A renormalized lower bound for a spin-½ chain with XYY, YYX, XZ and ZX terms

Each site n ∈ ℤ has a spin ½, with Pauli matrices Xₙ, Yₙ, Zₙ, and

H = Σₙ [XₙYₙ₊₁Yₙ₊₂ + YₙYₙ₊₁Xₙ₊₂ − XₙZₙ₊₁ − ZₙXₙ₊₁].

Bound the ground-state energy per site, e, by consistent marginals that a matrix-product tensor compresses.

Bounds are rounded outwards (lower ones down, upper ones up). Gaps come from the printed numbers.

Take the matrix-product state with A(↑) = [[−4, 5], [−5, −3]] and A(↓) = [[8, 2], [−2, −3]]. On the entries 11, 12, 22 of a symmetric M, its transfer map M → ΣAMAᵀ is [[80, −8, 29], [4, −41, −21], [29, 42, 18]], with leading eigenvalue 91.23. Contracting with the left and right fixed points [[0.725, 0.022], [0.022, 0.275]] and [[0.725, −0.022], [−0.022, 0.275]] (shown rounded) gives ⟨XₙYₙ₊₁Yₙ₊₂⟩ = −0.44517, ⟨YₙYₙ₊₁Xₙ₊₂⟩ = −0.44517, ⟨XₙZₙ₊₁⟩ = 0.55150 and ⟨ZₙXₙ₊₁⟩ = 0.55150, so e ≤ −1.9933. Bond dimension χ = 32 gives e ≤ −2.03124. The best product state found has −1.07583, which puts the correlation energy at about 0.95541. Gaps to −2.03124, in brackets below, are fractions of that.

Minimizing the energy over density matrices of a window whose left and right marginals agree gives e ≥ −2.687 on 3 sites (69%), −2.105 on 4 (7.7%), −2.058 on 5 (2.8%), −2.051 on 6 (2.1%) and −2.0341 on 7 (0.30%), the last in 2 s.

Beyond six sites, keep only ω = (1⊗W⊗1)ρ(1⊗W⊗1)ᵀ, of side 4χ², where W sends the inner spins to the product of their matrices: ↑↑ → [[−9, −35], [35, −16]], ↑↓ → [[−42, −23], [−34, −1]], ↓↑ → [[−42, 34], [23, −1]], ↓↓ → [[60, 10], [−10, 5]], and so on. If R and L multiply in one more spin's matrix on the right and on the left, the next length's ω′ ⪰ 0 has tr_right ω′ = (1⊗R)ω(1⊗R)ᵀ and tr_left ω′ = (L⊗1)ω(L⊗1)ᵀ. The true state meets all these conditions whatever the tensor, so each entry below is a lower bound on e. A column ends when it stalls, closes the gap or grows costly.

sites | side of ρ | the tensor above | a χ = 3 tensor with energy −2.0267 | a χ = 4 tensor with energy −2.0300
8 | 256 | −2.0347 (0.36%), 0.2 s | −2.0339 (0.28%), 0.5 s | −2.0338 (0.27%), 3 s
12 | 4096 | −2.0339 (0.28%), 0.2 s | −2.0325 (0.13%), 1 s | −2.03178 (0.057%), 9 s
16 | 65536 | −2.0339 (0.28%), 0.4 s | −2.0324 (0.12%), 2 s | −2.03176 (0.054%), 19 s
24 | 2²⁴ | not run | not run | −2.03176 (0.054%), 36 s

Compression leaves a gap of 0.00052 at best in this table, 5.5 times smaller than the 0.00286 of seven full sites. A random χ = 2 tensor gives −2.0393 (0.84%) on 12 sites. Altogether −2.03176 ≤ e ≤ −2.03124. The lower bound comes from the table's entry for 24 sites and χ = 4, and the upper from the state with χ = 32, by separate certificates that are not printed.

uncertified mean | optimum on 24 sites, χ = 4 | a trial state of large χ
XₙYₙ₊₁Yₙ₊₂ | −0.4476 | −0.4468
YₙYₙ₊₁Xₙ₊₂ | −0.4476 | −0.4468
XₙZₙ₊₁ | 0.5683 | 0.5688
ZₙXₙ₊₁ | 0.5683 | 0.5688